Density-matrix bounds for NCO as N–C–O bends, (7e, 6o)

The model geometry is linear, with these bond lengths in Å: C–N 1.23; C–O 1.17. From there the angle N–C–O is set to θ = 90°, 105°, 120°, 135°, 150°, 165° and 180°. At each point H is the Coulomb Hamiltonian of 7 electrons in the 6 natural orbitals of a ²A″ CASSCF/cc-pVDZ solution, with 7 inner orbitals (7 a′) kept full. This finite model is defined by its integrals in double precision, and its lower bounds say nothing about the continuum.

Orbitals at 165° (Cs labels; main atomic weights):
1 (a′): in-plane π(C–O); O 2p 61%, C 2p 29%
2 (a′): mixed; N 2p 62%, O 2p 23%
3 (a″): π(C–O); O 2p 52%, C 2p 39%
4 (a″): mixed π; N 2p 66%, O 2p 27%
5 (a′): in-plane π*(C–N, C–O); C 2p 50%, N 2p 31%
6 (a″): π*(C–N, C–O); C 2p 54%, N 2p 24%

E(θ) is H's lowest doublet eigenvalue, in millihartree (mEh) from −167.116 hartree. The correlation energy will mean its depth below Φ, the high-spin determinant of these orbitals with most weight in that state. How do the lower bounds hold up along this path, and what do they prove about its shape?

Energy bounds are rounded outwards (lower ones down, upper ones up). The gaps and percentages that follow come from the printed numbers.

⟨H⟩ is linear in the one- and two-electron density matrices (the moments), so its minimum under conditions that every state obeys is a lower bound, here certified in interval arithmetic. The minimizing moments are called the optimum. With annihilators a, occupations n = a†a and their total N, ⟨B†B⟩ ≥ 0 for any linear combination B of monomials aa (D), a†a† (Q) or a†a (G). For aaa (T1) or a†aa (T2), the three-electron terms cancel in ⟨B†B + BB†⟩ ≥ 0. With S_z = S = 1/2, the sum rules are ⟨X(N↑ − 4)⟩ = ⟨X(N↓ − 3)⟩ = ⟨XS₊⟩ = 0 for X = 1 or a†a.

Full CI gives the trial state Ψ (²A″), which is numerically exact, so the gaps below are the lower bounds' own slack.
θ | natural occupations | weight of Φ | correlation energy | E ≤
90° | 2.00 1.95 1.86 1.02 0.14 0.04 | 0.89 | 124 | 100.225
105° | 1.98 1.91 1.64 1.01 0.38 0.08 | 0.72 | 147 | 46.911
120° | 1.98 1.92 1.83 1.01 0.19 0.08 | 0.84 | 131 | −18.750
135° | 1.97 1.92 1.90 1.01 0.13 0.07 | 0.88 | 119 | −62.224
150° | 1.98 1.93 1.93 1.01 0.09 0.06 | 0.90 | 109 | −88.061
165° | 1.98 1.95 1.93 1.01 0.08 0.06 | 0.92 | 101 | −100.982
180° | 1.98 1.95 1.94 1.01 0.07 0.06 | 0.92 | 98.1 | −104.533

Lower bounds, with each gap as a share of the correlation energy:
θ | DQ | DQG | DQG+T1 | DQG+T1+T2
90° | −268 (297%) | 89.34 (8.8%) | 94.41 (4.7%) | 99.658 (0.46%)
105° | −286 (226%) | 32.19 (10%) | 40.39 (4.4%) | 45.763 (0.78%)
120° | −355 (257%) | −32.17 (10%) | −24.86 (4.7%) | −19.729 (0.75%)
135° | −396 (280%) | −75.80 (11%) | −68.41 (5.2%) | −62.998 (0.65%)
150° | −416 (301%) | −101.39 (12%) | −94.19 (5.6%) | −88.672 (0.56%)
165° | −426 (322%) | −114.51 (13%) | −107.34 (6.3%) | −101.505 (0.52%)
180° | −434 (336%) | −120.23 (16%) | −112.22 (7.8%) | −105.124 (0.60%)
mean seconds | 0.07 | 0.1 | 0.2 | 1.7

Next is the DQG optimum, uncertified. An eigenvalue is the least value of a condition's mean square over B with coefficients of norm 1 (– if above −10⁻⁵). At 105°, 165° and 180° another doublet is so close that the optimum may resemble a mixture of states.
θ | DQG gap | largest difference from Ψ's occupations | T1 eigenvalue | T2 eigenvalue | gap closed by T1
90° | 10.885 | 0.026 | −0.0095 | −0.016 | 47%
105° | 14.721 | 0.18 | −0.025 | −0.029 | 56%
120° | 13.42 | 0.072 | −0.020 | −0.025 | 54%
135° | 13.576 | 0.077 | −0.018 | −0.024 | 54%
150° | 13.329 | 0.088 | −0.015 | −0.023 | 54%
165° | 13.528 | 0.17 | −0.015 | −0.022 | 53%
180° | 15.697 | 0.37 | −0.017 | −0.020 | 51%

At 90°, Ψ has the leading weights |222100⟩ 0.893, |220120⟩ 0.049, |211210⟩ 0.021 (digits are occupations of that point's natural orbitals, in order). The DQG optimum violates T1, for example on orbitals 1 [on C] and 3, 5 [nonbonding]. For B = a₅↓a₃↓a₁↓ (braces are anticommutators), {B†, B} = n₁↓n₃↓n₅↓ + (1−n₁↓)(1−n₃↓)(1−n₅↓) = 1 − n₁↓ − n₃↓ − n₅↓ + n₁↓n₃↓ + n₁↓n₅↓ + n₃↓n₅↓ has the rounded mean 0.000 in Ψ, but −0.003 in that optimum. Alone, this inequality, the better of two tried, gives E ≥ 89.46, closing 1.1% of the gap.

At 165°, Ψ has the leading weights |222100⟩ 0.917, |221101⟩ 0.016, |202120⟩ 0.014. The DQG optimum violates T1, for example on orbitals 1 [in-plane π(C–O)], 2 [mixed] and 5 [in-plane π*(C–N, C–O)]. For B = a₅↓a₂↓a₁↓, {B†, B} = n₁↓n₂↓n₅↓ + (1−n₁↓)(1−n₂↓)(1−n₅↓) = 1 − n₁↓ − n₂↓ − n₅↓ + n₁↓n₂↓ + n₁↓n₅↓ + n₂↓n₅↓ has the rounded mean 0.000 in Ψ, but −0.014 in that optimum. Alone, this inequality gives E ≥ −113.38, closing 8.4% of the gap.

That optimum also violates T2, for example on orbitals 2 [mixed], 5 [in-plane π*(C–N, C–O)] and 6 [π*(C–N, C–O)]. For B = a†₆↑a₅↓a₂↓, {B†, B} = n₂↓n₅↓(1−n₆↑) + (1−n₂↓)(1−n₅↓)n₆↑ = n₆↑ + n₂↓n₅↓ − n₂↓n₆↑ − n₅↓n₆↑ has the mean 0.008 in Ψ, but −0.008 in that optimum. Alone, this inequality gives E ≥ −114.36, closing 1.1% of the gap.

At 180°, where the DQG gap is largest in mEh, Ψ has the leading weights |222100⟩ 0.921, |221101⟩ 0.015, |202120⟩ 0.012. The DQG optimum violates T1, for example on orbitals 1 [π(C–O)], 2 [mixed π] and 5 [π*(C–N, C–O)]. For B = a₅↓a₂↓a₁↓, {B†, B} = n₁↓n₂↓n₅↓ + (1−n₁↓)(1−n₂↓)(1−n₅↓) = 1 − n₁↓ − n₂↓ − n₅↓ + n₁↓n₂↓ + n₁↓n₅↓ + n₂↓n₅↓ has the rounded mean 0.000 in Ψ, but −0.017 in that optimum. Alone, this inequality gives E ≥ −118.71, closing 9.7% of the gap.

That optimum also violates T2, for example on orbitals 2 [mixed π] and 5, 6 [π*(C–N, C–O)]. For B = a†₆↑a₅↓a₂↓, {B†, B} = n₂↓n₅↓(1−n₆↑) + (1−n₂↓)(1−n₅↓)n₆↑ = n₆↑ + n₂↓n₅↓ − n₂↓n₆↑ − n₅↓n₆↑ has the mean 0.007 in Ψ, but −0.007 in that optimum. Alone, this inequality gives E ≥ −120.10, closing 0.8% of the gap.

One point's lower bound and another's upper bound enclose E(90°) − E(180°), which the trial energies put at 204.758.
conditions | at least | at most | width over that
DQG | 89.34 − (−104.533) = 193.873 | 100.225 − (−120.23) = 220.455 | 13%
DQG+T1 | 94.41 − (−104.533) = 198.943 | 100.225 − (−112.22) = 212.445 | 6.6%
DQG+T1+T2 | 99.658 − (−104.533) = 204.191 | 100.225 − (−105.124) = 205.349 | 0.57%
DQG+T1+T2 proves that 180° is the lowest of these points in this orbital space, whereas DQG+T1 cannot rule out 165°.